Raising a lower bound with dressed operators: 6 electrons in 6 orbitals of carbon disulfide with its S1–C–S3 angle at 135°

Carbon disulfide (CS₂, SMILES S=C=S, with its heavy atoms numbered from the left), with its S1–C–S3 angle set to 135°. It lies in the yz plane. Bond lengths in Å: S1–C, C–S3 1.55. We keep 6 electrons in 6 localized RHF/cc-pVDZ orbitals, and freeze the other 32. Filled in the mean field: 1 = σ(S1–C), 2 = πx(S1–C), 3 = π(S1–C). Empty: 4 = πx*(S1–C–S3), 5 = σ*(S1–C–S3), 6 = σ*(S1–C).

Let a_p and b_p remove an up and a down electron from orbital p, and E_pq = a_p†a_q + b_p†b_q. Then H = Σ h_pq E_pq + ½ Σ (pq|rs) (E_pq E_rs − δ_qr E_ps) is defined by these rounded integrals, with h_pq = h_qp and (pq|rs) = (qp|rs) = (rs|pq). Any others are set to zero. That can drop small repulsion integrals. With that and the rounding, this H is only a model of the active space. Energies are in millihartree.
h11 = −3385, h22 = −2477, h33 = −2480, h44 = −2014, h55 = −2007, h66 = −2189, h13 = −25, h15 = 63, h16 = 3, h24 = −18, h35 = −37, h36 = −50, h56 = 40
(11|11) = 709, (11|22) = 450, (11|33) = 450, (11|44) = 444, (11|55) = 449, (11|66) = 566, (22|22) = 429, (22|33) = 387, (22|44) = 347, (22|55) = 328, (22|66) = 423, (33|33) = 427, (33|44) = 331, (33|55) = 353, (33|66) = 422, (44|44) = 435, (44|55) = 402, (44|66) = 401, (55|55) = 439, (55|66) = 402, (66|66) = 521
(12|12) = 50, (13|13) = 52, (14|14) = 28, (15|15) = 31, (16|16) = 113, (23|23) = 21, (24|24) = 77, (26|26) = 26, (35|35) = 79, (36|36) = 30, (45|45) = 17, (46|46) = 28, (56|56) = 27
(11|15) = −32, (11|16) = −61, (11|24) = −42, (11|35) = −36, (11|36) = 30, (11|56) = 23, (22|16) = 23, (22|24) = 37, (22|35) = 30, (33|13) = 14, (33|16) = 17, (33|24) = 24, (33|35) = 37, (44|15) = −15, (44|16) = −73, (44|24) = −66, (44|35) = −54, (44|36) = 21, (55|15) = −17, (55|16) = −73, (55|24) = −57, (55|35) = −63, (55|36) = 22, (55|56) = 13, (66|15) = −12, (66|16) = −29
(12|14) = −21, (12|26) = 14, (12|46) = 31, (13|15) = −17, (13|16) = 23, (13|24) = 14, (13|35) = 23, (13|56) = 28, (14|26) = 14, (14|46) = −22, (15|56) = −22, (16|24) = 69, (16|35) = 68, (16|36) = −20, (24|35) = 61, (24|36) = −15, (35|36) = −15

E₀ is the lowest energy of this finite-basis H for 6 electrons with total spin 0. ⟨H⟩ is linear in the moments γ_pq = ⟨E_pq⟩ and Γ(pq|rs) = ⟨E_pq E_rs⟩ − δ_qr γ_ps, the spin-free one- and two-electron reduced density matrices (RDMs). As H is real, we can take the state to be real, with γ_pq = γ_qp and Γ(pq|rs) = Γ(rs|pq) = Γ(qp|sr). Minimizing ⟨H⟩ over all values of the moments that meet a chosen set of necessary conditions is a semidefinite program, and gives a lower bound (the variational 2-RDM method, or bootstrap).

Our operators are the excitations E_pq, the triplet excitations M_pq = √6 b_p†a_q, the singlet pairs S_pq = b_q a_p + b_p a_q, the triplet pairs T_pq = √6 a_q a_p, the hole pairs S† and T†, and c_p = √2 a_p and c†. The square roots only clear fractions. Averaging a state over all directions of its spin leaves γ and Γ unchanged, so we always do so, for trial states too. Then γ and Γ determine the averages of our operators' products, through ⟨a_p†a_q⟩ = γ_pq/2, ⟨a_p†b_r†b_s a_q⟩ = [2Γ(pq|rs) + Γ(ps|rq)]/6 and ⟨a_p†a_r†a_s a_q⟩ = [Γ(pq|rs) − Γ(ps|rq)]/6, and the same with a and b exchanged.

The N-representability conditions that we impose are:
- Sum rules, two for the number of electrons and one for the total spin: Σ γ_pp = 6, Σ_r Γ(pq|rr) = 5γ_pq and Σ_r Γ(pr|rq) = −γ_pq.
- The square O†O has ⟨O†O⟩ ≥ 0 for every real combination O of the operators in a chosen basis, so that their moment matrix ⟨A†B⟩ is positive semidefinite. It has a block for each type of operator, and the constant 1 counts as type E. Complete blocks give the P (S, T), Q (S†, T†) and G (E, M) conditions.

For a cubic operator O, the three-body terms cancel in the anticommutator {O†, O} = O†O + OO†, which we take as its square. So ⟨{O†, O}⟩ ≥ 0 is one more condition on the same moments (Erdahl). Cubic operators in the basis get blocks of their own, with entries ⟨{A†, B}⟩. The blocks Ec and Ma hold the products E_pq c_r (spin 1/2) and M_pq a_r (spin 3/2), and if complete they give the T2 condition. Sc and Ta hold S_pq c_r (spin 1/2) and T_pq a_r (spin 3/2), and give T1. Not all are independent, as S_pq c_r + S_qr c_p + S_rp c_q = 0.

This H is small enough to diagonalize, so we do that first. To make a trial state, we take the main kets of the exact lowest state, and optimize and round their amplitudes. This trial state, which we don't normalize, gives an upper bound. In its kets, pq creates the singlet pair a_p†b_q† + a_q†b_p†, and pp creates a_p†b_p†.
ψ = 1000|11 22 33⟩ − 92|11 22 55⟩ − 87|11 33 44⟩ − 64|11 24 35⟩ − 48|11 22 35⟩ − 47|22 33 66⟩ − 43|11 24 33⟩ − 34|16 22 35⟩ + 25|11 22 56⟩ − 25|11 22 66⟩ − 25|16 24 33⟩ + 21|11 22 36⟩ − 20|11 33 66⟩ + 16|11 24 36⟩ + 16|12 33 46⟩ − 16|15 22 33⟩ − 15|11 35 44⟩ − 15|22 33 55⟩ − 14|11 24 55⟩ − 14|22 33 44⟩ − 13|13 22 66⟩ + 11|16 22 33⟩ + 8|22 55 66⟩ + 7|11 44 55⟩ + 7|16 24 55⟩ + 7|33 44 66⟩ + 6|11 22 44⟩ + 6|11 33 55⟩ + 6|13 22 56⟩ + 6|16 35 44⟩ + 6|24 35 66⟩ − 5|13 22 55⟩ − 5|16 33 44⟩ − 4|16 22 55⟩ + 4|16 44 55⟩ − 3|11 23 45⟩ − 3|11 44 56⟩ + 3|11 44 66⟩ + 3|24 33 66⟩ + 2|11 24 56⟩ + 2|11 36 44⟩ − 2|12 33 45⟩ + 2|13 44 66⟩ + 2|15 24 66⟩ + 2|22 35 66⟩ + 2|24 55 66⟩ + 2|35 44 66⟩ + |12 35 46⟩ + |13 24 66⟩ + |13 44 55⟩ + |15 22 66⟩ − |16 24 35⟩
Its energy is U ≈ −10276.270, and its correlation energy, counted from its first ket, is 59. The orbitals hold 1.98, 1.96, 1.95, 0.04, 0.04 and 0.02 electrons, each rounded separately. By the gap we mean U minus the lower bound, and by a gain or loss a rise or fall of the lower bound. We also use E₀ to judge our progress and decide when to stop.

We start with every linear and quadratic operator in the basis. The bound is then −10280.15.

The solver's cost grows with the size of the moment matrix, so here we add dressed operators: fixed combinations of up to 6 terms, each of which takes only one row. To find candidates, we take the matrix that each cubic block would have if it were complete, as 1 − θ times its value at the minimizer plus θ times its value in ψ. We search it for small submatrices with a negative eigenvalue, and round the lowest eigenvectors of the most promising. There are three ways to use each: imposing only its own square, adding it to the basis as one operator, so that it can mix with the others in its block, and adding each of its terms separately. Each way includes the one before. At each step we try each candidate as one operator, and keep the one that gains most. Afterwards we compare the three ways for the winner and a random sample of the others. Choices are made before rounding, and ties or very near ties are broken arbitrarily. Gains, losses and computed bounds follow from the rounded gaps, so a very small gain or loss shows as zero. Moments, matrix entries, weights and other diagnostics are each rounded from unrounded values, so they can disagree in the last digits, or show as zero when small. Numbers are computed in floating point unless they are called proved. Proved bounds are rounded outwards, and the windows between them come from the printed numbers, as do percentages. By the minimizer we mean the optimal moments, taken near their analytic centre if they aren't unique.

The dual solution is a certificate: it writes ⟨H⟩ as the bound plus nonnegative terms, such as weighted squares. A term's slack is its value in ψ, so the slacks add up to the gap and show where the bound, or ψ, falls short. In a tight certificate, an operator's square can therefore have a large weight only if the operator nearly annihilates ψ. A certificate's split into squares isn't unique, so squares that we quote in different places can come from different splits. If a square averages to −v at the minimizer, forcing it up to zero should raise the bound by about kv²/2, where k is its stiffness. A new operator often gains more than that, since it allows other squares too. One extra solve gives the stiffness of every square: 1/k = gᵀ(∇²Φ)⁻¹g, where g is the gradient of that average with respect to the independent moments, and Φ = −μ Σ log det is the interior-point solver's barrier, summed over the blocks and scalar inequalities, at the central path's point with μ = gap/200.

Step 1. The gap is 3.88. We try 19 candidates, and show 5.
Slack in each block or other part of the certificate, leaving out any that rounds to zero: E 2.02, M 0.59, S 0.43, S† 0.51, T 0.15, T† 0.18.
Terms with most slack, taking at most one from each block: the square of E16 + 0.87 E35 + 0.82 E24 − 1.34 + … with weight 133 has 0.7; the square of S11† + 0.19 S22† − 0.16 S13† − 0.13 S35† + … with weight 70 has 0.27.
θ | O | ⟨{O†, O}⟩ | in ψ | k | kv²/2 | gain from its square | as one operator | as separate terms
0 | M33a4 − 0.7 M22a4 + 0.5 M23a5 + 0.5 M32a5 − 0.2 M32a6 | −0.020 | 0.016 | 500 | 0.10 | 0.12 | 0.12 | 0.15
0 | S66c1 + 0.2 S35c1 − 0.2 S55c1 − 0.1 S44c1 + 0.03 S22c1 + 0.03 S33c1 | −0.021 | 0.011 | 1900 | 0.42 | 0.35 | 0.35 | 0.39
0.7 | S44c2 − 0.1 S66c2 + 0.06 S55c2 + 0.01 S11c2 − 0.01 S33c2 | −0.012 | 0.0024 | 920 | 0.07 | 0.08 | 0.08 | 0.14
0 | S16c2 − 0.9 S23c5 + 0.8 S35c2 − 0.7 S33c4 − 0.3 S11c4 | −0.045 | 0.025 | 270 | 0.27 | 0.27 | 0.27 | 0.36
0 | S11c6 − 0.3 S22c6 − 0.3 S33c6 + 0.2 S11c5 − 0.2 S24c6 | −0.017 | 0.012 | 1400 | 0.20 | 0.21 | 0.21 | 0.25
We keep S66c1 + 0.2 S35c1 − 0.2 S55c1 − 0.1 S44c1 + 0.03 S22c1 + 0.03 S33c1. To see why S66c1 and S33c1 go together, note that S66c1|11 22 66⟩ = S33c1|11 22 33⟩. These kets have amplitudes −25 and 1000 in ψ, so they cancel in S66c1 + 0.025 S33c1. Its square averages to 0.010 in ψ, against 0.015 for S66c1 alone.

Step 2. The gap is 3.53. We try 16 candidates, and show 6.
The off-diagonal moments that lower the minimizer's energy most, relative to ψ, are Γ(24|35) = −0.254 (−0.237 in ψ; coefficient 122 in ⟨H⟩, counting every term with this moment), Γ(36|36) = −0.077 (−0.048 in ψ; coefficient 30 in ⟨H⟩) and Γ(16|35) = −0.152 (−0.147 in ψ; coefficient 136 in ⟨H⟩).
The minimizer has γ55 = 0.050 (0.045 in ψ). For A = S55c3, B = S56c3 and C = S16c5,
⟨{A†, A}⟩ = 8 − 4γ33 − 8γ55 + 4Γ(33|55) + 4Γ(55|55) = 0.013
⟨{A†, B}⟩ = −4γ56 + 2Γ(33|56) + 4Γ(55|56) = 0.022, ⟨{B†, B}⟩ = 4 − 2γ33 − 2γ55 − 2γ66 + Γ(33|55) + Γ(33|66) + 2Γ(55|66) + 2Γ(56|65) = 0.034
⟨{A†, C}⟩ = −2Γ(13|65) − 2Γ(15|63) = 0.023, ⟨{B†, C}⟩ = γ13 − Γ(13|66) + Γ(15|53) − Γ(16|63) = 0.009, ⟨{C†, C}⟩ = 4 − 2γ11 − 2γ55 − 2γ66 + Γ(11|55) + 2Γ(11|66) + 2Γ(16|61) + Γ(55|66) = 0.042
So O = A − 0.5B − 0.4C has ⟨{O†, O}⟩ = −0.0086, against 0.0069 in ψ.
θ | O | ⟨{O†, O}⟩ | in ψ | k | kv²/2 | gain from its square | as one operator | as separate terms
0 | S55c3 − 0.5 S56c3 − 0.2 S16c5 + 0.2 S44c3 + 0.02 S11c3 | −0.014 | 0.010 | 820 | 0.08 | 0.09 | 0.11 | 0.17
0 | S55c3 − 0.5 S56c3 − 0.4 S16c5 | −0.0086 | 0.0069 | 980 | 0.04 | 0.04 | 0.05 | 0.05
0.7 | S35c2 + 0.9 S16c2 − 0.64 S33c4 − 0.35 S11c4 − 0.025 S11c2 + 0.02 S33c2 | −0.019 | 0.0075 | 1100 | 0.20 | 0.23 | 0.23 | 0.25
0 | S23c5 − 0.9 S16c2 + 0.8 S33c4 − 0.8 S35c2 + 0.2 S11c4 | −0.030 | 0.023 | 260 | 0.12 | 0.12 | 0.12 | 0.16
0.7 | T23a4 + 0.8 T13a6 + 0.8 T24a6 − 0.6 T35a6 | −0.0052 | 0.00053 | 1200 | 0.02 | 0.03 | 0.03 | 0.07
0.7 | T23a4 + 0.9 T13a6 + 0.6 T24a6 | −0.0034 | 0.00018 | 3200 | 0.02 | 0.03 | 0.03 | 0.04
We keep S35c2 + 0.9 S16c2 − 0.64 S33c4 − 0.35 S11c4 − 0.025 S11c2 + 0.02 S33c2. Since S11c4 takes an electron from the nearly empty πx*(S1–C–S3), and its adjoint puts an electron into the nearly full σ(S1–C), both nearly annihilate ψ, and its square averages to only 0.16 there.

Step 3. The gap is 3.30. We try 12 candidates, and show 5.
The minimizer has Γ(23|45) = 0.0048 (0.0013 in ψ; coefficient 0 in ⟨H⟩). For A = M22a5, B = M32a4, C = M33a5 and D = M23a4,
⟨{A†, A}⟩ = 3γ22 − 3Γ(22|22) − Γ(22|55) − 2Γ(25|52) = 0.069
⟨{A†, B}⟩ = −2Γ(23|45) − Γ(25|43) = −0.0116, ⟨{B†, B}⟩ = 3γ33 − 2Γ(22|33) + Γ(22|44) − Γ(23|32) − Γ(24|42) − 2Γ(33|44) − Γ(34|43) = 0.003
⟨{A†, C}⟩ = −Γ(22|33) − 2Γ(23|32) = 0.0115, ⟨{B†, C}⟩ = Γ(23|45) − Γ(25|43) = 0.0027, ⟨{C†, C}⟩ = 3γ33 − 3Γ(33|33) − Γ(33|55) − 2Γ(35|53) = 0.008
⟨{A†, D}⟩ = Γ(23|54) − Γ(24|53) = −0.099, ⟨{B†, D}⟩ = −3Γ(23|23) = 0.011, ⟨{C†, D}⟩ = −2Γ(23|54) − Γ(24|53) = −0.008, ⟨{D†, D}⟩ = 3γ22 − 2Γ(22|33) − 2Γ(22|44) − Γ(23|32) − Γ(24|42) + Γ(33|44) − Γ(34|43) = 0.146
So O = A + B − 0.8C + 0.5D has ⟨{O†, O}⟩ = −0.014, against 0.017 in ψ.
θ | O | ⟨{O†, O}⟩ | in ψ | k | kv²/2 | gain from its square | as one operator | as separate terms
0 | M22a5 − 0.8 M33a5 + 0.7 M32a4 + 0.6 M23a4 − 0.2 M22a6 + 0.2 M33a6 | −0.020 | 0.0077 | 340 | 0.07 | 0.09 | 0.09 | 0.10
0 | M22a5 + M32a4 − 0.8 M33a5 + 0.5 M23a4 | −0.014 | 0.017 | 290 | 0.03 | 0.05 | 0.05 | 0.05
0 | S55c3 − 0.6 S56c3 + 0.3 S25c4 + 0.2 S44c3 + 0.03 S11c3 + 0.02 S33c1 | −0.011 | 0.0042 | 870 | 0.05 | 0.07 | 0.10 | 0.14
0 | T24a5 − 0.8 T15a6 | −0.0020 | 0.00046 | 8700 | 0.02 | 0.03 | 0.03 | 0.04
0 | T13a6 + 0.8 T23a4 | −0.0020 | 0.00046 | 8700 | 0.02 | 0.03 | 0.03 | 0.04
We keep S55c3 − 0.6 S56c3 + 0.3 S25c4 + 0.2 S44c3 + 0.03 S11c3 + 0.02 S33c1. Since S44c3 takes an electron from the nearly empty πx*(S1–C–S3), and its adjoint puts an electron into the nearly full π(S1–C), both nearly annihilate ψ, and its square averages to only 0.18 there.

Step 4. The gap is 3.20. We try 12 candidates, and show 5.
The minimizer has Γ(23|45) = 0.005 (0.001 in ψ; coefficient 0 in ⟨H⟩). For A = M32a4, B = M22a5, C = M33a5 and D = M23a4,
⟨{A†, A}⟩ = 3γ33 − 2Γ(22|33) + Γ(22|44) − Γ(23|32) − Γ(24|42) − 2Γ(33|44) − Γ(34|43) = 0.0033
⟨{A†, B}⟩ = −2Γ(23|45) − Γ(25|43) = −0.0117, ⟨{B†, B}⟩ = 3γ22 − 3Γ(22|22) − Γ(22|55) − 2Γ(25|52) = 0.0718
⟨{A†, C}⟩ = Γ(23|45) − Γ(25|43) = 0.0030, ⟨{B†, C}⟩ = −Γ(22|33) − 2Γ(23|32) = 0.0089, ⟨{C†, C}⟩ = 3γ33 − 3Γ(33|33) − Γ(33|55) − 2Γ(35|53) = 0.009
⟨{A†, D}⟩ = −3Γ(23|23) = 0.0101, ⟨{B†, D}⟩ = Γ(23|54) − Γ(24|53) = −0.0979, ⟨{C†, D}⟩ = −2Γ(23|54) − Γ(24|53) = −0.0076, ⟨{D†, D}⟩ = 3γ22 − 2Γ(22|33) − 2Γ(22|44) − Γ(23|32) − Γ(24|42) + Γ(33|44) − Γ(34|43) = 0.146
So O = A + 0.7B − 0.6C + 0.4D has ⟨{O†, O}⟩ = −0.0055, against 0.0090 in ψ.
θ | O | ⟨{O†, O}⟩ | in ψ | k | kv²/2 | gain from its square | as one operator | as separate terms
0 | M32a4 + 0.7 M22a5 − 0.6 M33a5 + 0.4 M23a4 | −0.0055 | 0.0090 | 680 | 0.01 | 0.01 | 0.01 | 0.02
0 | S11c6 − 0.5 S33c6 + 0.3 S11c5 + 0.3 S36c5 + 0.1 S35c1 + 0.03 S44c6 | −0.0088 | 0.013 | 1300 | 0.05 | 0.07 | 0.22 | 0.23
0 | T23a6 − 0.3 T12a5 + 0.3 T13a4 − 0.2 T34a6 + 0.05 T45a6 − 0.03 T12a3 | −0.0044 | 0.0058 | 5300 | 0.05 | 0.06 | 0.06 | 0.07
0 | T13a6 + 0.9 T23a4 | −0.0043 | 0.00028 | 7800 | 0.07 | 0.09 | 0.09 | 0.10
0.7 | T15a6 − 0.9 T24a5 − 0.2 T13a5 | −0.0047 | 0.00008 | 6600 | 0.07 | 0.10 | 0.10 | 0.11
We keep S11c6 − 0.5 S33c6 + 0.3 S11c5 + 0.3 S36c5 + 0.1 S35c1 + 0.03 S44c6.

Step 5. The gap is 2.983. We try 12 candidates, and show 6.
θ | O | ⟨{O†, O}⟩ | in ψ | k | kv²/2 | gain from its square | as one operator | as separate terms
0 | E46c3 + 0.7 E21c3 + 0.3 E45c3 − 0.2 E26c3 + 0.03 E25c6 − 0.03 E41c3 | −0.0023 | 0.0076 | 2600 | 0.007 | 0.010 | 0.010 | 0.010
0 | M43a6 + 0.8 M63a4 + 0.7 M62a5 + 0.4 M41a5 + 0.4 M52a6 − 0.2 M23a6 | −0.011 | 0.015 | 690 | 0.042 | 0.055 | 0.055 | 0.056
0 | M63a4 + 0.9 M43a6 + 0.9 M62a5 + 0.5 M52a6 + 0.4 M41a5 | −0.0071 | 0.021 | 480 | 0.012 | 0.014 | 0.014 | 0.015
0 | S45c1 + 0.9 S46c3 − 0.5 S26c5 + 0.5 S56c2 − 0.2 S12c6 + 0.03 S45c6 | −0.0070 | 0.011 | 1700 | 0.042 | 0.038 | 0.039 | 0.053
0 | S45c1 + 0.9 S46c3 − 0.6 S26c5 + 0.5 S56c2 + 0.03 S45c6 | −0.0057 | 0.013 | 1400 | 0.023 | 0.021 | 0.023 | 0.032
0.7 | T13a6 + T23a4 + 0.4 T13a5 | −0.0047 | 0.00013 | 5400 | 0.060 | 0.070 | 0.070 | 0.084
We keep T13a6 + T23a4 + 0.4 T13a5.

Step 6. The gap is 2.913. We try 11 candidates, and show 5.
θ | O | ⟨{O†, O}⟩ | in ψ | k | kv²/2 | gain from its square | as one operator | as separate terms
0 | E46c3 + 0.66 E21c3 − 0.16 E26c3 − 0.04 E41c3 − 0.03 E26c5 + 0.02 E25c6 | −0.0010 | 0.0071 | 2900 | 0.001 | 0.002 | 0.002 | 0.003
0 | M43a6 + 0.8 M63a4 + 0.6 M62a5 + 0.4 M41a5 + 0.4 M52a6 − 0.2 M23a6 | −0.0079 | 0.017 | 670 | 0.021 | 0.025 | 0.025 | 0.033
0 | T14a5 − 0.6 T25a6 − 0.2 T12a5 + 0.04 T12a3 + 0.03 T45a6 | −0.0054 | 0.0055 | 4900 | 0.071 | 0.061 | 0.061 | 0.063
0 | T14a5 + 0.6 T34a5 − 0.4 T25a6 − 0.2 T12a5 + 0.05 T12a3 + 0.04 T45a6 | −0.0081 | 0.0057 | 2900 | 0.10 | 0.079 | 0.079 | 0.094
0.7 | T13a6 + T23a4 + 0.5 T24a6 | −0.0023 | 0.00024 | 3100 | 0.008 | 0.012 | 0.016 | 0.023
We keep T14a5 + 0.6 T34a5 − 0.4 T25a6 − 0.2 T12a5 + 0.05 T12a3 + 0.04 T45a6. Note that T14a5|11 24 35⟩ = T12a3|11 22 33⟩. These kets have amplitudes −64 and 1000 in ψ, so they cancel in T14a5 + 0.064 T12a3. Its square averages to 0.036 in ψ, against 0.060 for T14a5 alone.

Step 7. The gap is 2.834. We try 12 candidates, and show 4.
Slack by part: E 1.56, M 0.27, S 0.22, S† 0.23, T 0.04, T† 0.05, Sc 0.35, Ta 0.11.
Terms with most slack: the square of E16 + 0.9 E24 + 0.89 E35 − 1.49 + … with weight 123 has 0.7; the square of S55c3 + 0.88 S66c1 + 0.8 S11c6 − 0.6 S56c3 + … with weight 18 has 0.19.
θ | O | ⟨{O†, O}⟩ | in ψ | k | kv²/2 | gain from its square | as one operator | as separate terms
0 | M43a6 + M63a4 + 0.9 M62a5 + 0.5 M41a5 + 0.5 M52a6 + 0.4 M21a5 | −0.013 | 0.019 | 390 | 0.033 | 0.036 | 0.036 | 0.037
0 | M22a4 − 0.2 M23a5 − 0.1 M12a6 − 0.1 M54a5 + 0.02 M61a2 | −0.0021 | 0.0024 | 3500 | 0.008 | 0.012 | 0.012 | 0.017
0.7 | T23a4 + 0.9 T13a6 − 0.6 T13a5 + 0.6 T24a6 + 0.4 T12a4 | −0.0052 | 0.00053 | 1100 | 0.015 | 0.016 | 0.016 | 0.023
0.7 | T15a6 − 0.9 T24a5 − 0.7 T13a5 | −0.0029 | 0.00022 | 2400 | 0.010 | 0.011 | 0.018 | 0.022
We keep M43a6 + M63a4 + 0.9 M62a5 + 0.5 M41a5 + 0.5 M52a6 + 0.4 M21a5.

Step 8. The gap is 2.798. We try 12 candidates, and show 5.
The minimizer has Γ(11|24) = −0.102 (−0.111 in ψ; coefficient −84 in ⟨H⟩) and γ55 = 0.050 (0.045 in ψ). For A = T12a6, B = T23a5, C = T14a6 and D = T12a5,
⟨{A†, A}⟩ = 6 − 3γ11 − 3γ22 − 3γ66 + Γ(11|22) + Γ(11|66) − Γ(12|21) − Γ(16|61) + Γ(22|66) − Γ(26|62) = 0.0126
⟨{A†, B}⟩ = −Γ(13|65) + Γ(15|63) = 0.0022, ⟨{B†, B}⟩ = 6 − 3γ22 − 3γ33 − 3γ55 + Γ(22|33) + Γ(22|55) − Γ(23|32) − Γ(25|52) + Γ(33|55) − Γ(35|53) = 0.0044
⟨{A†, C}⟩ = −3γ24 + Γ(11|24) − Γ(12|41) + Γ(24|66) − Γ(26|64) = 0.0033, ⟨{B†, C}⟩ = 0, ⟨{C†, C}⟩ = 6 − 3γ11 − 3γ44 − 3γ66 + Γ(11|44) + Γ(11|66) − Γ(14|41) − Γ(16|61) + Γ(44|66) − Γ(46|64) = 0.0044
⟨{A†, D}⟩ = −3γ56 + Γ(11|56) − Γ(15|61) + Γ(22|56) − Γ(25|62) = −0.0339, ⟨{B†, D}⟩ = 3γ13 + Γ(12|23) − Γ(13|22) − Γ(13|55) + Γ(15|53) = 0.0041, ⟨{C†, D}⟩ = Γ(24|56) − Γ(26|54) = −0.0032, ⟨{D†, D}⟩ = 6 − 3γ11 − 3γ22 − 3γ55 + Γ(11|22) + Γ(11|55) − Γ(12|21) − Γ(15|51) + Γ(22|55) − Γ(25|52) = 0.107
So O = A − 0.6B − 0.4C + 0.3D has ⟨{O†, O}⟩ = −0.0018, against 0.0028 in ψ.
θ | O | ⟨{O†, O}⟩ | in ψ | k | kv²/2 | gain from its square | as one operator | as separate terms
0 | M22a4 − 0.7 M42a4 − 0.5 M11a4 − 0.4 M12a6 − 0.2 M54a5 + 0.02 M61a2 | −0.0044 | 0.0049 | 1200 | 0.012 | 0.011 | 0.012 | 0.031
0 | S44c2 − 0.6 S36c4 + 0.6 S56c2 + 0.4 S23c5 − 0.3 S66c2 − 0.04 S33c2 | −0.0016 | 0.0085 | 390 | <0.001 | 0.001 | 0.018 | 0.033
0 | T12a6 − 0.9 T23a5 − 0.4 T14a6 + 0.3 T14a5 + 0.2 T12a5 + 0.2 T34a6 | −0.0041 | 0.0028 | 3000 | 0.025 | 0.028 | 0.028 | 0.050
0.7 | T23a4 + 0.8 T13a6 + 0.6 T24a6 | −0.0019 | 0.00016 | 3600 | 0.006 | 0.007 | 0.008 | 0.014
0 | T12a6 − 0.6 T23a5 − 0.4 T14a6 + 0.3 T12a5 | −0.0018 | 0.0028 | 4100 | 0.007 | 0.007 | 0.009 | 0.020
We keep T12a6 − 0.9 T23a5 − 0.4 T14a6 + 0.3 T14a5 + 0.2 T12a5 + 0.2 T34a6.

Step 9. The gap is 2.770. We try 11 candidates, and show 5.
The minimizer has γ44 = 0.045 (0.041 in ψ). For A = S22c4, B = S23c5, C = S11c4 and D = S66c4,
⟨{A†, A}⟩ = 8 − 8γ22 − 4γ44 + 4Γ(22|22) + 4Γ(22|44) = 0.0062
⟨{A†, B}⟩ = 2Γ(23|45) = 0.0068, ⟨{B†, B}⟩ = 4 − 2γ22 − 2γ33 − 2γ55 + 2Γ(22|33) + Γ(22|55) + 2Γ(23|32) + Γ(33|55) = 0.023
⟨{A†, C}⟩ = 4Γ(12|12) = 0.0209, ⟨{B†, C}⟩ = 0, ⟨{C†, C}⟩ = 8 − 8γ11 − 4γ44 + 4Γ(11|11) + 4Γ(11|44) = 0.17
⟨{A†, D}⟩ = 4Γ(26|26) = −0.210, ⟨{B†, D}⟩ = 0, ⟨{C†, D}⟩ = 4Γ(16|16) = −0.42, ⟨{D†, D}⟩ = 8 − 4γ44 − 8γ66 + 4Γ(44|66) + 4Γ(66|66) = 7.72
So O = A − 0.3B − 0.1C + 0.02D has ⟨{O†, O}⟩ = −0.0019, against 0.0028 in ψ.
θ | O | ⟨{O†, O}⟩ | in ψ | k | kv²/2 | gain from its square | as one operator | as separate terms
0 | S22c4 − 0.3 S23c5 − 0.1 S11c4 + 0.02 S66c4 | −0.0019 | 0.0028 | 1000 | 0.002 | 0.001 | 0.001 | 0.015
0 | T23a4 + 0.9 T13a6 | −0.0010 | 0.00007 | 14000 | 0.007 | 0.013 | 0.013 | 0.014
0.7 | T23a4 + 0.8 T13a6 + 0.6 T12a4 + 0.4 T24a6 − 0.3 T13a5 | −0.0045 | 0.00037 | 1500 | 0.015 | 0.016 | 0.017 | 0.022
0.7 | T23a4 + 0.8 T13a6 + 0.7 T12a4 | −0.0031 | 0.00022 | 1700 | 0.008 | 0.008 | 0.011 | 0.015
0 | T15a6 − 0.9 T24a5 | −0.0010 | 0.00007 | 14000 | 0.007 | 0.013 | 0.018 | 0.021
We keep T15a6 − 0.9 T24a5.

Step 10. The gap is 2.752. We try 14 candidates, and show 6.
For A = M22a4, B = M12a6, C = M32a5 and D = M61a2,
⟨{A†, A}⟩ = 3γ22 − 3Γ(22|22) − Γ(22|44) − 2Γ(24|42) = 0.0019
⟨{A†, B}⟩ = −2Γ(12|46) − Γ(16|42) = 0.0139, ⟨{B†, B}⟩ = 3γ11 − 2Γ(11|22) − 2Γ(11|66) − Γ(12|21) − Γ(16|61) + Γ(22|66) − Γ(26|62) = 0.12
⟨{A†, C}⟩ = −2Γ(23|54) − Γ(24|53) = −0.0117, ⟨{B†, C}⟩ = −2Γ(13|56) − Γ(16|53) = 0.011, ⟨{C†, C}⟩ = 3γ33 − 2Γ(22|33) + Γ(22|55) − Γ(23|32) − Γ(25|52) − 2Γ(33|55) − Γ(35|53) = 0.13
⟨{A†, D}⟩ = 2Γ(14|26) + Γ(16|24) = −0.105, ⟨{B†, D}⟩ = 3Γ(16|16) = −0.31, ⟨{C†, D}⟩ = 2Γ(15|36) + Γ(16|35) = −0.06, ⟨{D†, D}⟩ = 3γ66 + Γ(11|22) − 2Γ(11|66) − Γ(12|21) − Γ(16|61) − 2Γ(22|66) − Γ(26|62) = 5.79
So O = A − 0.1B + 0.1C + 0.01D has ⟨{O†, O}⟩ = −0.0020, against 0.0017 in ψ.
θ | O | ⟨{O†, O}⟩ | in ψ | k | kv²/2 | gain from its square | as one operator | as separate terms
0 | M22a4 − 0.6 M42a4 − 0.4 M11a4 − 0.3 M12a6 + 0.1 M32a5 + 0.02 M61a2 | −0.0047 | 0.0021 | 1400 | 0.015 | 0.020 | 0.021 | 0.036
0 | M22a4 − 0.1 M12a6 + 0.1 M32a5 + 0.01 M61a2 | −0.0020 | 0.0017 | 3000 | 0.006 | 0.008 | 0.009 | 0.014
0 | S44c2 − 0.3 S22c4 + 0.3 S23c5 − 0.13 S66c2 − 0.02 S33c2 + 0.01 S11c2 | −0.0017 | 0.0036 | 820 | 0.001 | 0.002 | 0.019 | 0.032
0 | S44c2 + 0.2 S23c5 − 0.1 S66c2 + 0.02 S11c2 − 0.02 S33c2 | −0.0012 | 0.0042 | 1100 | 0.001 | 0.001 | 0.014 | 0.020
0.7 | T23a4 + 0.9 T13a6 + 0.5 T35a6 | −0.00078 | 0.00013 | 3900 | 0.001 | 0.002 | 0.004 | 0.007
0 | T14a5 + 0.6 T34a6 + 0.2 T13a4 + 0.05 T12a3 + 0.03 T45a6 | −0.00092 | 0.0066 | 4500 | 0.002 | 0.003 | 0.023 | 0.025
We keep T14a5 + 0.6 T34a6 + 0.2 T13a4 + 0.05 T12a3 + 0.03 T45a6.

Step 11. The gap is 2.729. We try 13 candidates, and show 6.
For A = M22a4, B = M12a6, C = M32a5 and D = M61a2,
⟨{A†, A}⟩ = 3γ22 − 3Γ(22|22) − Γ(22|44) − 2Γ(24|42) = 0.0015
⟨{A†, B}⟩ = −2Γ(12|46) − Γ(16|42) = 0.0139, ⟨{B†, B}⟩ = 3γ11 − 2Γ(11|22) − 2Γ(11|66) − Γ(12|21) − Γ(16|61) + Γ(22|66) − Γ(26|62) = 0.13
⟨{A†, C}⟩ = −2Γ(23|54) − Γ(24|53) = −0.0119, ⟨{B†, C}⟩ = −2Γ(13|56) − Γ(16|53) = 0.010, ⟨{C†, C}⟩ = 3γ33 − 2Γ(22|33) + Γ(22|55) − Γ(23|32) − Γ(25|52) − 2Γ(33|55) − Γ(35|53) = 0.13
⟨{A†, D}⟩ = 2Γ(14|26) + Γ(16|24) = −0.105, ⟨{B†, D}⟩ = 3Γ(16|16) = −0.32, ⟨{C†, D}⟩ = 2Γ(15|36) + Γ(16|35) = −0.05, ⟨{D†, D}⟩ = 3γ66 + Γ(11|22) − 2Γ(11|66) − Γ(12|21) − Γ(16|61) − 2Γ(22|66) − Γ(26|62) = 5.79
So O = A − 0.1B + 0.1C + 0.01D has ⟨{O†, O}⟩ = −0.0022, against 0.0017 in ψ.
θ | O | ⟨{O†, O}⟩ | in ψ | k | kv²/2 | gain from its square | as one operator | as separate terms
0 | M22a4 − 0.1 M12a6 + 0.1 M32a5 + 0.01 M61a2 | −0.0022 | 0.0017 | 2900 | 0.007 | 0.009 | 0.010 | 0.015
0.7 | M53a5 − 0.2 M63a5 + 0.05 M42a5 − 0.03 M35a6 − 0.016 M51a3 + 0.01 M15a6 | −0.0027 | 0.00058 | 8000 | 0.029 | 0.032 | 0.032 | 0.035
0 | M32a4 + 0.7 M22a5 + 0.4 M23a4 + 0.1 M11a5 | −0.0028 | 0.0061 | 1100 | 0.004 | 0.005 | 0.005 | 0.006
0 | S44c2 − 0.2 S45c3 − 0.2 S46c1 − 0.15 S66c2 + 0.02 S11c2 − 0.01 S33c2 | −0.0016 | 0.0040 | 1400 | 0.002 | 0.002 | 0.012 | 0.030
0.7 | T23a4 + 0.9 T13a6 + 0.6 T35a6 + 0.5 T24a6 | −0.0010 | 0.00012 | 2900 | 0.001 | 0.002 | 0.002 | 0.005
0.7 | T23a4 + 0.9 T13a6 + 0.6 T35a6 | −0.00092 | 0.00016 | 2900 | 0.001 | 0.001 | 0.002 | 0.005
We keep M53a5 − 0.2 M63a5 + 0.05 M42a5 − 0.03 M35a6 − 0.016 M51a3 + 0.01 M15a6. Note that (M53a5)†|11 22 56⟩ = (M35a6)†|11 22 33⟩. These kets have amplitudes 25 and 1000 in ψ, so they cancel in the adjoint of M53a5 − 0.025 M35a6. Its square averages to 0.0022 in ψ, against 0.0057 for M53a5 alone.

Step 12. The gap is 2.697. We try 12 candidates, and show 5.
The minimizer has γ55 = 0.050 (0.045 in ψ) and γ44 = 0.045 (0.041 in ψ). For A = T24a5, B = T12a4 and C = T15a6,
⟨{A†, A}⟩ = 6 − 3γ22 − 3γ44 − 3γ55 + Γ(22|44) + Γ(22|55) − Γ(24|42) − Γ(25|52) + Γ(44|55) − Γ(45|54) = 0.0022
⟨{A†, B}⟩ = −3γ15 − Γ(12|25) − Γ(14|45) + Γ(15|22) + Γ(15|44) = −0.0008, ⟨{B†, B}⟩ = 6 − 3γ11 − 3γ22 − 3γ44 + Γ(11|22) + Γ(11|44) − Γ(12|21) − Γ(14|41) + Γ(22|44) − Γ(24|42) = 0.0007
⟨{A†, C}⟩ = −Γ(12|64) + Γ(14|62) = 0.0028, ⟨{B†, C}⟩ = Γ(25|46) − Γ(26|45) = 0.0003, ⟨{C†, C}⟩ = 6 − 3γ11 − 3γ55 − 3γ66 + Γ(11|55) + Γ(11|66) − Γ(15|51) − Γ(16|61) + Γ(55|66) − Γ(56|65) = 0.0032
So O = A + 0.8B − 0.8C has ⟨{O†, O}⟩ = −0.0014, against 0.00062 in ψ.
θ | O | ⟨{O†, O}⟩ | in ψ | k | kv²/2 | gain from its square | as one operator | as separate terms
0 | M43a4 + 0.7 M52a4 + 0.6 M42a5 + 0.2 M63a6 − 0.02 M24a6 − 0.01 M42a3 | −0.0036 | 0.0045 | 1200 | 0.008 | 0.014 | 0.015 | 0.019
0 | M43a4 + 0.7 M52a4 + 0.6 M42a5 + 0.2 M63a6 − 0.02 M24a6 | −0.0028 | 0.0055 | 1100 | 0.004 | 0.007 | 0.008 | 0.010
0 | M12a4 + 0.4 M21a4 + 0.4 M41a4 + 0.2 M42a6 | −0.0026 | 0.0063 | 1400 | 0.005 | 0.004 | 0.010 | 0.011
0 | S22c4 + 0.3 S33c4 − 0.2 S35c2 − 0.1 S11c4 + 0.03 S66c4 − 0.01 S56c4 | −0.0042 | 0.0030 | 870 | 0.008 | 0.009 | 0.009 | 0.036
0 | T24a5 + 0.8 T12a4 − 0.8 T15a6 | −0.0014 | 0.00062 | 1800 | 0.002 | 0.002 | 0.005 | 0.006
We keep M43a4 + 0.7 M52a4 + 0.6 M42a5 + 0.2 M63a6 − 0.02 M24a6 − 0.01 M42a3.

With 12 dressed operators, the bound is −10278.952 and the gap is 2.682. We stop here to keep the program small. The operators' squares alone would leave a gap of 2.959, and their separate terms (55 operators) would leave 2.558.
For comparison, a greedy search with up to 12 plain operators, which also adds many operators at once and prunes them, picks these, with the gap after each: S11c4, S16c2, S23c5, S33c4 and S35c2 → 3.52; S11c2 → 3.38; S15c2 → 3.18; S33c2 → 3.08. It takes two more steps, to a gap of 3.01 with 10 operators added in all, but we undo them because they gain less per operator than this search's threshold for a last step, about 1.5% of the gap. For the dressed operators the threshold was 0.5%, so the comparison isn't on equal terms.

Completing every cubic block would leave a gap of 0.256.

The sum-of-squares certificate for the conditions that we chose, rounded to rational numbers and verified in exact arithmetic, proves E₀ ≥ −10278.953. These are some of its main squares:
weight | operator | slack
380 | E16 + 0.28 E24 + 0.2 E35 − 0.51 + … | 0.28
109 | E35 + 0.55 E24 + 0.3 E22 − 0.92 + … | 0.38
92 | S11† + 0.23 S22† + 0.18 S33† − 0.08 S15† + … | 0.10
53 | M33 + 0.98 M55 + 0.43 M44 + 0.41 M22 + … | 0.11
52 | E24 + 0.17 E33 + 0.16 E36 − 0.37 + … | 0.10
20 | S55c3 + 0.78 S66c1 + 0.68 S11c6 − 0.6 S56c3 + … | 0.18
The sum M33 + M55 is √6 times the spin-lowering operator of π(S1–C) and σ*(S1–C–S3) together, whose spins largely cancel: its square averages to 0.013 in ψ, against 0.082 for M33 alone.

With the trial state, we have proved −10278.953 ≤ E₀ ≤ −10276.270, a window of 2.683, or 4.5% of ψ's correlation energy. Our earlier diagonalization gave E₀ ≈ −10276.356, so the lower bound is off by 2.597 and the upper by 0.086.